Casimir bounds for Fe₈Cr as a 9-site fragment of the face-centred cubic lattice

Sites 1, 2, 3, 5…9 are Fe³⁺ (s = 5/2); site 4 is Cr³⁺ (s = 3/2). H = Σ J Sᵢ·Sⱼ over 12 bonds (model values, cm⁻¹):
J = 20 on 1–3, 2–5, 3–6, 3–7, 5–8, 5–9
J = 10 on 1–4, 2–4, 4–6, 4–9
J = −4 on 3–4, 4–5
Bound E₀, the lowest of its 6,718,464 energies, by splitting H into solvable pieces.

Bounds are rounded outwards (lower ones down, upper ones up). Gaps, the slack and its shares come from the printed numbers.

If H is a sum of pieces, E₀ is at least the sum of their lowest eigenvalues. S(A) sums the spins on the sites A, so S(A)² = Σ s(s+1) + 2Σ Sᵢ·Sⱼ. Two such spins of sizes a and b, coupled to c (written a ⊗ b → c), have S(A)·S(B) = [c(c+1) − a(a+1) − b(b+1)]/2. Images are under the 8 symmetries generated by (2 9) and (1 2)(3 5)(6 9)(7 8).

Minimizing each bond, E₀ ≥ −6×20×(5/2)×(5/2 + 1) − 4×10×(3/2)×(5/2 + 1) − 2×4×(3/2)×(5/2) = −1290. That would need S₃·S(1,6,7) = −3×8.75 = −26.25, below its minimum −21.25.

A star is a site with some of its neighbours. A linear program shares the couplings among stars:
  10 S₄·S(1,2,6,9) ≥ −10×(3/2)×(10 + 1) = −165
  20 S₃·S(1,6,7) ≥ −20×(5/2)×(15/2 + 1) = −425; likewise S₅·S(2,8,9)
  −4 S₃·S₄ ≥ −4×(5/2)×(3/2) = −15; likewise S₄·S₅
So E₀ ≥ −165 − 2×425 − 2×15 = −1045. Triangles such as S(1,3,4)² gain nothing. Bicliques such as S(1,6)·S(3,4) gain nothing.

Any state's mean energy bounds E₀ from above. A collinear state with 3, 4, 5 down satisfies every bond and gives −6×125 − 4×37.5 − 2×15 = −930. In a coupled state Sᵢ acts as gᵢS(A) (projection theorem), with g = 1 at first. Joining A to B adds the energy K times the product S(A)·S(B), where K = Σ J gᵢgⱼ over the bonds between them:
  Align S(1,6,7) to 15/2: g = 1/3.
  Align S(2,8,9) to 15/2: g = 1/3.
  S(2,8,9) with S₅, 15/2 ⊗ 5/2 → 5: product (30 − 63.75 − 8.75)/2 = −21.25, K = 3×20×(1/3) = 20, energy −425; g scales by (63.75 − 21.25)/30 = 17/12 and −5/12.
  S(1,6,7) with S₃, 15/2 ⊗ 5/2 → 5: product (30 − 63.75 − 8.75)/2 = −21.25, K = 3×20×(1/3) = 20, energy −425; g scales by (63.75 − 21.25)/30 = 17/12 and −5/12.
  S(1,3,6,7) with S(2,5,8,9), 5 ⊗ 5 → 10: product (110 − 30 − 30)/2 = 25, K = 0, energy 0; g scales by 1/2 and 1/2.
  S(1,2,3,5…9) with S₄, 10 ⊗ 3/2 → 17/2: product (80.75 − 110 − 3.75)/2 = −16.5, K = 4×10×(17/72) − 2×4×(−5/24) = 100/9, energy −550/3.
So E₀ ≤ −2×425 − 550/3 = −3100/3, with S = 17/2.

method | certified E₀ | relative gap to −1037.25
12 bonds | ≥ −1290.0 | 24%
+ 83 stars | ≥ −1045.0 | 0.75%
+ 4 triangles | ≥ −1045.0 | 0.75%
+ 2 bicliques | ≥ −1045.0 | 0.75%
+ mixtures of S(A)², S(B)², S(A)·S(B) (0.2 s) | ≥ −1045.0 | 0.75%
SDP, ⟨O†O⟩ ≥ 0 for O linear in the spins (13 moments, <0.1 s) | ≥ −1325.0 | 28%
SDP, O quadratic (181 moments, 0.1 s) | ≥ −1037.56 | 0.030%
collinear | ≤ −930.0 | 10%
coupled | ≤ −1033.3 | 0.38%
matrix-product state (75 multiplets kept, S = 17/2, 2 s) | ≤ −1037.25 | 0

Uncertified ⟨Sᵢ·Sⱼ⟩, averaged over images, in the matrix-product state (coupled state in brackets): −7.05 (−7.08) on 1–3, −4.03 (−3.90) on 1–4, 3.48 (3.44) on 3–4, −7.11 (−7.08) on 3–7. The last split's slack, −1037.25 + 1045 = 7.75, divides among its pieces by how far their means in that state (from unrounded correlations) exceed their minima:
piece | mean | minimum | share with images
10 S₄·S(1,2,6,9) | −161.17 | −165 | 49%
−4 S₃·S₄ | −13.93 | −15 | 28%
20 S₃·S(1,6,7) | −424.11 | −425 | 23%